Confining the equilibrium size of ¹Σ⁺ in two electrons on charges 2 and 1/2

Two electrons move in the continuum around fixed point charges: X(1) and X(2) are a distance R apart. In atomic units Ĥ = h₁ + h₂ + 1/r₁₂ + C/R, with h = −∇²/2 − 2/r_X(1) − (1/2)/r_X(2). Here C/R is the centres' exact repulsion, so C is 1. The point group is C∞v, of whose rotations about the z axis only multiples of 45° are used to sort the states. E(R) is the lowest level in ¹Σ⁺ (totally symmetric). Where is its minimum?

Bounds are rounded outwards (lower ones down, upper ones up), and each chord's constant term comes from its rounded slope. Gaps and the percentage come from the printed numbers, and the gaps are rounded up.

At each size, h is replaced by certified lower bounds on its levels, and 1/r₁₂ by the smaller (Q r₁₂ Q)⁻¹ on a set Q of orbital pairs. That is Bazley's lower bound on E, and it also gives a ρ below the next level. A normalized ψ of K correlated Gaussians gives the upper bound λ, with residual r = (Ĥ − λ)ψ. For a shift c that makes Ĥ + c positive, (Ĥ − E)(Ĥ − ρ)/(Ĥ + c) ≥ 0. This weighted form of Temple's inequality puts E within the gap μ(ρ + c)/(ρ − λ) of λ, for a certified μ ≥ ⟨r|(Ĥ + c)⁻¹|r⟩, rounded up far enough to cover the rounding of λ. An uncertified scan with a small basis locates the well and guides the choice of sizes. At R = 1.87, where ρ = −2.098 and c = 9.266:

K | λ | weighted gap
8 | −2.905 | 0.0143·7.168/0.807 ≤ 0.128
16 | −2.9101 | 0.00226·7.168/0.8121 ≤ 0.0200
32 | −2.91105 | 0.000245·7.168/0.81305 ≤ 0.00216
64 | −2.911146 | 1.81×10⁻⁵·7.168/0.813146 ≤ 0.000160
128 | −2.9111525 | 1.28×10⁻⁶·7.168/0.8131525 ≤ 0.0000113

The well's lowest upper bound is U = −2.9111525, at R = 1.87. Other sizes, each with its own c, can do with fewer Gaussians where they lie well above that:

R | Bazley | ρ | K | λ | weighted gap | best lower bound L | seconds
0.95 | −2.8759 | −1.772 | 32 | −2.82900 | 0.000334·7.376/1.05700 ≤ 0.00234 | −2.83134 | 4.4
1.18 | −2.9286 | −1.901 | 32 | −2.88279 | 0.000338·7.252/0.98179 ≤ 0.00250 | −2.88529 | 4.5
1.35 | −2.9451 | −1.968 | 64 | −2.899648 | 2.04×10⁻⁵·7.292/0.931648 ≤ 0.000160 | −2.899808 | 5.8
1.48 | −2.9518 | −2.008 | 64 | −2.906064 | 1.99×10⁻⁵·7.117/0.898064 ≤ 0.000158 | −2.906222 | 6.0
1.57 | −2.9544 | −2.033 | 64 | −2.908587 | 2.00×10⁻⁵·7.131/0.875587 ≤ 0.000163 | −2.908750 | 7.2
1.64 | −2.9558 | −2.050 | 64 | −2.909816 | 1.85×10⁻⁵·7.141/0.859816 ≤ 0.000154 | −2.909970 | 5.7
1.695 | −2.9570 | −2.063 | 128 | −2.9104533 | 1.24×10⁻⁶·7.148/0.8474533 ≤ 0.0000105 | −2.9104638 | 9.7
1.735 | −2.9575 | −2.071 | 128 | −2.9107645 | 1.43×10⁻⁶·7.153/0.8397645 ≤ 0.0000122 | −2.9107767 | 9.9
1.765 | −2.9580 | −2.078 | 128 | −2.9109301 | 1.21×10⁻⁶·7.156/0.8329301 ≤ 0.0000104 | −2.9109405 | 14
1.788 | −2.9580 | −2.082 | 128 | −2.9110225 | 1.29×10⁻⁶·7.159/0.8290225 ≤ 0.0000112 | −2.9110337 | 13
1.805 | −2.9582 | −2.085 | 128 | −2.9110736 | 1.30×10⁻⁶·7.161/0.8260736 ≤ 0.0000113 | −2.9110849 | 9.6
1.818 | −2.9582 | −2.088 | 128 | −2.91110354 | 1.07×10⁻⁶·7.162/0.82310354 ≤ 0.00000932 | −2.91111286 | 9.5
1.828 | −2.9587 | −2.090 | 128 | −2.91112141 | 1.06×10⁻⁶·7.163/0.82112141 ≤ 0.00000925 | −2.91113066 | 8.5
1.835 | −2.9583 | −2.092 | 128 | −2.9111313 | 1.27×10⁻⁶·7.164/0.8191313 ≤ 0.0000112 | −2.9111425 | 8.8
1.87 | −2.9587 | −2.098 | 128 | −2.9111525 | 1.28×10⁻⁶·7.168/0.8131525 ≤ 0.0000113 | −2.9111638 | 9.7
1.905 | −2.9591 | −2.105 | 128 | −2.91113149 | 1.02×10⁻⁶·7.171/0.80613149 ≤ 0.00000908 | −2.91114057 | 9.6
1.913 | −2.9588 | −2.106 | 128 | −2.91112140 | 1.06×10⁻⁶·7.172/0.80512140 ≤ 0.00000945 | −2.91113085 | 11
1.923 | −2.9598 | −2.107 | 128 | −2.91110627 | 1.07×10⁻⁶·7.173/0.80410627 ≤ 0.00000955 | −2.91111582 | 11
1.936 | −2.9591 | −2.109 | 128 | −2.9110826 | 1.17×10⁻⁶·7.175/0.8020826 ≤ 0.0000105 | −2.9110931 | 12
1.953 | −2.9593 | −2.112 | 128 | −2.91104548 | 1.10×10⁻⁶·7.176/0.79904548 ≤ 0.00000988 | −2.91105536 | 12
1.975 | −2.9592 | −2.116 | 128 | −2.91098768 | 1.03×10⁻⁶·7.178/0.79498768 ≤ 0.00000930 | −2.91099698 | 12
2.005 | −2.9595 | −2.121 | 128 | −2.9108932 | 1.18×10⁻⁶·7.181/0.7898932 ≤ 0.0000108 | −2.9109040 | 12
2.04 | −2.9594 | −2.126 | 128 | −2.9107637 | 1.29×10⁻⁶·7.184/0.7847637 ≤ 0.0000119 | −2.9107756 | 11
2.085 | −2.9595 | −2.132 | 128 | −2.91057271 | 1.08×10⁻⁶·7.189/0.77857271 ≤ 0.00000998 | −2.91058269 | 9.2
2.14 | −2.9560 | −2.138 | 128 | −2.91031116 | 9.90×10⁻⁷·7.195/0.77231116 ≤ 0.00000923 | −2.91032039 | 11
2.21 | −2.9559 | −2.147 | 64 | −2.909944 | 1.37×10⁻⁵·7.201/0.762944 ≤ 0.000130 | −2.910074 | 7.0
2.3 | −2.9555 | −2.158 | 64 | −2.909455 | 1.35×10⁻⁵·7.208/0.751455 ≤ 0.000130 | −2.909585 | 6.1
2.4 | −2.9552 | −2.168 | 64 | −2.908910 | 1.26×10⁻⁵·7.216/0.740910 ≤ 0.000123 | −2.909033 | 5.2
2.53 | −2.9548 | −2.179 | 64 | −2.908231 | 1.15×10⁻⁵·7.226/0.729231 ≤ 0.000114 | −2.908345 | 7.5

Scaling lengths by R turns R²Ĥ into a kinetic energy plus R times a fixed potential, so R²E is concave and lies above its chords. Between sizes a and b, R²(E − U) is therefore at least its own chord less |U|(R − a)(b − R). Give each size with L > U the reach w = R√((L − U)/|U|), rounded down. By Cauchy–Schwarz, E stays above U between two sizes whose reaches add up to more than the step between them:

R | L − U | w | w + next w, against the step
0.95 | 0.0798125 | 0.157 | 0.268 > 0.23
1.18 | 0.0258625 | 0.111 | 0.1952 > 0.17
1.35 | 0.0113445 | 0.0842 | 0.1451 > 0.13
1.48 | 0.0049305 | 0.0609 | 0.106 > 0.09
1.57 | 0.0024025 | 0.0451 | 0.0781 > 0.07
1.64 | 0.0011825 | 0.033 | 0.059 > 0.055
1.695 | 0.0006887 | 0.026 | 0.0457 > 0.04
1.735 | 0.0003758 | 0.0197 | 0.0347 > 0.03
1.765 | 0.0002120 | 0.015 | 0.0264 > 0.023
1.788 | 0.0001188 | 0.0114 | 0.02009 > 0.017
1.805 | 0.0000676 | 0.00869 | 0.01539 > 0.013
1.818 | 0.00003964 | 0.0067 | 0.0117 > 0.01
1.828 | 0.00002184 | 0.005 | 0.0084 > 0.007
1.835 | 0.0000100 | 0.0034 | —
1.87 | −0.0000113 | no reach | —
1.905 | 0.00001193 | 0.00385 | 0.00906 > 0.008
1.913 | 0.00002165 | 0.00521 | 0.01203 > 0.01
1.923 | 0.00003668 | 0.00682 | 0.01556 > 0.013
1.936 | 0.0000594 | 0.00874 | 0.01994 > 0.017
1.953 | 0.00009714 | 0.0112 | 0.0256 > 0.022
1.975 | 0.00015552 | 0.0144 | 0.0329 > 0.03
2.005 | 0.0002485 | 0.0185 | 0.0417 > 0.035
2.04 | 0.0003769 | 0.0232 | 0.0523 > 0.045
2.085 | 0.00056981 | 0.0291 | 0.0652 > 0.055
2.14 | 0.00083211 | 0.0361 | 0.0786 > 0.07
2.21 | 0.0010785 | 0.0425 | 0.0958 > 0.09
2.3 | 0.0015675 | 0.0533 | 0.118 > 0.1
2.4 | 0.0021195 | 0.0647 | 0.1432 > 0.13
2.53 | 0.0028075 | 0.0785 | —

Over 0.95 ≤ R ≤ 2.53, then, E is lowest between R = 1.835 and 1.905 (±1.9%), which proves a local minimum. The chords there, rounded down to R²E ≥ 9.9933450 − 10.7879111R and 10.3660803 − 10.9872348R, keep E above −2.911414 and −2.911403, so that minimum is in [−2.911414, −2.9111525]. Reaching R = 2.53 from there costs at least 0.0028075. Bazley's bounds alone do not exceed U on both sides, at these sizes.